Spin conditions in density-matrix bounds: HBeNH₂ with N–H at 1.5 Å, (6e, 7o)

The model geometry is planar C2v, with these bond lengths in Å: Be–N 1.51; Be–H1 1.34; N–H2, N–H3 1.01. Angles: N–Be–H1 180°, H2–N–Be 125°. From there N–H2 and N–H3 are set to 1.5 Å, the pieces moving rigidly. H is the Coulomb Hamiltonian of 6 electrons in the 7 natural orbitals of a CASSCF/def2-SVP solution, averaged equally over ³A₂ and ¹A₁, with 4 inner orbitals (4 a₁) kept full. This finite model is defined by its integrals in double precision, and its lower bounds say nothing about the continuum.

Orbitals (C2v labels; main atomic weights; outer means beyond the valence shells):
1 (a₁): σ(N–H); N 2p 53%, H2/H3 1s 35%
2 (b₂): σ(N–H); N 2p 58%, H2/H3 1s 41%
3 (b₁): N 2pπ
4 (b₂): σ*(N–H); H2/H3 1s 51%, N 2p 29%
5 (a₁): σ*(N–H); H2/H3 1s 63%, N 2p 25%
6 (b₂): mixed; Be 2p 61%, N 2p 12%, non-valence 20%
7 (b₁): partly outer N p

The determinant Φ with occupations |2211000⟩ and unpaired spins up lies at −70.4671 hartree. E is H's lowest triplet eigenvalue, in millihartree (mEh) from there, and −E will be called the correlation energy. How much does each way of imposing the spin tighten the lower bound, and can the bounds order the triplet and the singlet of this H?

Energy bounds are rounded outwards (lower ones down, upper ones up), unless marked ≈. The gaps and percentages that follow come from the printed numbers.

⟨H⟩ is linear in the one- and two-electron density matrices (the moments), so its minimum under conditions that every state obeys is a lower bound, here certified in interval arithmetic. The minimizing moments are called the optimum. With annihilators a, occupations n = a†a and their total N, ⟨B†B⟩ ≥ 0 for any linear combination B of monomials aa (D), a†a† (Q) or a†a (G). For aaa (T1) or a†aa (T2), the three-electron terms cancel in ⟨B†B + BB†⟩ ≥ 0. T2′ is ⟨B†B + CC†⟩ ≥ 0, where C is of type a†aa and B adds single annihilators to it.

Full CI (150 ³A₂ functions) gives a state Ψ with the leading weights |2211000⟩ 0.884, |1211100⟩ 0.027, |2110200⟩ 0.017, |0211200⟩ 0.014, |1112100⟩ 0.013, |2011200⟩ 0.0075 and occupations 1.914, 1.924, 0.987, 0.999, 0.133, 0.029, 0.014. Ψ proves E ≤ −105.177 and is numerically exact, so a lower bound's gap to that is its own slack. The lowest singlet (¹A₁, led by |2220000⟩ 0.892, |1121100⟩ 0.025) is at most −251.140, the lowest quintet (⁵B₁, led by |2111100⟩ 0.953, |1111200⟩ 0.020) is at most 114.2 and the lowest septet (⁷A₂, led by |1111110⟩ 0.984, |1101111⟩ 0.016) is at most 593.2.

With only ⟨X(N − 6)⟩ = 0, for X = 1 or a†a, every spin is admitted, so the singlet caps the bound at −251.140. ⟨X(S_z − 1)⟩ = 0 admits every S ≥ 1. ⟨S²⟩ = 2 on spin-averaged moments admits mixtures, such as 2/3 singlet and 1/3 quintet (2/3×0 + 1/3×6 = 2). Those trial states give 2/3×(−251.140) + 1/3×114.2 ≈ −129.4, which is below E and caps that bound. One can also fix ⟨S²⟩ together with any S_z of the triplet. In the top component, S_z = 1, which is Ψ's and has 4 ↑ and 2 ↓ electrons, ⟨S₋S₊⟩ = 2 − 1×2 = 0, so ⟨XS₊⟩ = 0 as well.

Lower bounds on E, with gaps over the correlation energy:
imposed | moments | DQG | DQG+T1 | DQG+T1+T2′ | seconds | ⟨S²⟩ at DQG
no spin | 209 | −260.0 (147%) | −255.1 (143%) | −251.7 (139%) | 0.09/0.2/0.7 | 0.02
S², averaged | 209 | −171.1 (63%) | −146.1 (39%) | −138.0 (31%) | 0.07/0.1/0.6 | 2.00
S_z = 1 alone | 503 | −114.87 (9.2%) | −107.77 (2.5%) | −105.589 (0.39%) | 0.3/0.5/3.3 | 2.03
S², S_z = 0 | 503 | −171.1 (63%) | −145.8 (39%) | −137.9 (31%) | 0.3/0.6/2.6 | 2.00
S², S_z = 1, S₊ | 503 | −114.05 (8.4%) | −107.74 (2.4%) | −105.550 (0.35%) | 0.3/0.6/3.3 | 2.00

The top component closes 87% of the averaged DQG gap. In a true triplet, the projection theorem gives that component's n↑, n↓ = n/2 ± 1/2 ⟨s·S⟩ for an orbital with occupation n and spin s. At the DQG optima (uncertified):
orbital | n↑, n↓ in Ψ | top component | averaged n | averaged ⟨s·S⟩ | implied n↑, n↓
1 | 0.971, 0.943 | 0.968, 0.932 | 1.852 | 0.108 | 0.980, 0.872
2 | 0.977, 0.947 | 0.973, 0.929 | 1.710 | 0.330 | 1.020, 0.690
3 | 0.979, 0.009 | 0.978, 0.025 | 1.557 | 0.582 | 1.070, 0.488
4 | 0.960, 0.038 | 0.929, 0.047 | 0.450 | 0.545 | 0.498, −0.048
5 | 0.082, 0.051 | 0.113, 0.054 | 0.355 | 0.402 | 0.379, −0.024
6 | 0.018, 0.011 | 0.021, 0.013 | 0.037 | 0.014 | 0.026, 0.012
7 | 0.013, 0.001 | 0.018, 0.001 | 0.039 | 0.018 | 0.029, 0.011
No triplet has n₂↑ = 1.020, n₃↑ = 1.070, n₄↓ = −0.048 or n₅↓ = −0.024.

With S_z = 1 alone, the DQG optimum breaks ⟨XS₊⟩ = 0 for X = a†₃↓a₃↑.
term of XS₊ | Ψ | that optimum
a†₁↑a†₃↓a₃↑a₁↓ | 0.000 | 0.001
a†₂↑a†₃↓a₃↑a₂↓ | −0.002 | −0.003
n₃↓ − n₃↑n₃↓ | 0.008 | 0.019
a†₃↓a†₄↑a₄↓a₃↑ | −0.011 | −0.008
a†₃↓a†₅↑a₅↓a₃↑ | 0.005 | 0.009
a†₃↓a†₆↑a₆↓a₃↑ | 0.000 | 0.000
a†₃↓a†₇↑a₇↓a₃↑ | 0.000 | 0.000
sum | 0.000 | 0.018

Even in the top component, the DQG optimum violates T1, for example on orbitals 1 [σ(N–H)], 3 [N 2pπ], 5 [σ*(N–H)] and 7 [partly outer N p]. Take B₁ = a₇↑a₅↑a₃↓ and B₂ = a₇↑a₃↑a₁↓ (braces are anticommutators).
rounded mean of | Ψ | DQG
{B₁†, B₁} = n₃↓n₅↑n₇↑ + (1−n₃↓)(1−n₅↑)(1−n₇↑) = 1 − n₃↓ − n₅↑ − n₇↑ + n₃↓n₅↑ + n₃↓n₇↑ + n₅↑n₇↑ | 0.906 | 0.875
{B₂†, B₂} = n₁↓n₃↑n₇↑ + (1−n₁↓)(1−n₃↑)(1−n₇↑) | 0.008 | 0.004
{B₁†, B₂} = [n₇↑ + (1−n₇↑)]a†₃↓a†₅↑a₃↑a₁↓ = a†₃↓a†₅↑a₃↑a₁↓ | 0.082 | 0.100
In the last column the cross term's size exceeds the Cauchy–Schwarz limit √(0.875×0.004) = 0.059. For B = B₁ − 6B₂, ⟨B†B + BB†⟩ = 0.875 + 36×0.004 − 12×0.100 = −0.181, against 0.210 in Ψ. Alone, this 2×2 block gives E ≥ −113.67, closing 4.3% of the gap.

There too, the DQG optimum violates T2, for example on orbitals 2 [σ(N–H)], 4, 5 [σ*(N–H)] and 6 [mixed]. Take B₁ = a†₅↓a₆↑a₄↑ and B₂ = a†₅↓a₆↑a₂↑.
rounded mean of | Ψ | DQG
{B₁†, B₁} = n₄↑(1−n₅↓)n₆↑ + (1−n₄↑)n₅↓(1−n₆↑) = n₅↓ − n₄↑n₅↓ + n₄↑n₆↑ − n₅↓n₆↑ | 0.0241 | 0.0261
{B₂†, B₂} = n₂↑(1−n₅↓)n₆↑ + (1−n₂↑)n₅↓(1−n₆↑) | 0.0148 | 0.0103
{B₁†, B₂} = [(1−n₅↓)n₆↑ − n₅↓(1−n₆↑)]a†₄↑a₂↑ = −(n₅↓ − n₆↑)a†₄↑a₂↑ | 0.0141 | 0.0195
In the last column the cross term's size exceeds the Cauchy–Schwarz limit √(0.0261×0.0103) = 0.0164. For B = B₁ − 2B₂, ⟨B†B + BB†⟩ = 0.0261 + 4×0.0103 − 4×0.0195 = −0.0107, against 0.0269 in Ψ. Alone, this 2×2 block gives E ≥ −114.00, closing 0.6% of the gap.

With averaged moments, the DQG optimum violates T1, for example on orbitals 2 [σ(N–H)] and 4 [σ*(N–H)]. For B = a₄↓a₄↑a₂↑, {B†, B} = n₂↑n₄↑n₄↓ + (1−n₂↑)(1−n₄↑)(1−n₄↓) = 1 − n₂↑ − n₄↑ − n₄↓ + n₂↑n₄↑ + n₂↑n₄↓ + n₄↑n₄↓ has the mean 0.020 in the averaged Ψ, but −0.016 in that optimum.

The singlet is bounded with averaged moments and ⟨S²⟩ = 0. With the top component's bounds and the two trial energies, that encloses its height above the triplet.
conditions | singlet ≥ | at least | at most
DQG | −259.34 | −259.34 − (−105.177) = −154.163 | −251.140 − (−114.05) = −137.090
DQG+T1 | −254.62 | −254.62 − (−105.177) = −149.443 | −251.140 − (−107.74) = −143.400
DQG+T1+T2′ | −251.648 | −251.648 − (−105.177) = −146.471 | −251.140 − (−105.550) = −145.590
DQG proves that the singlet is the lower of the two in these orbitals, and the last rung pins the splitting to a width of 0.881, or 0.60% of the trial energies' difference.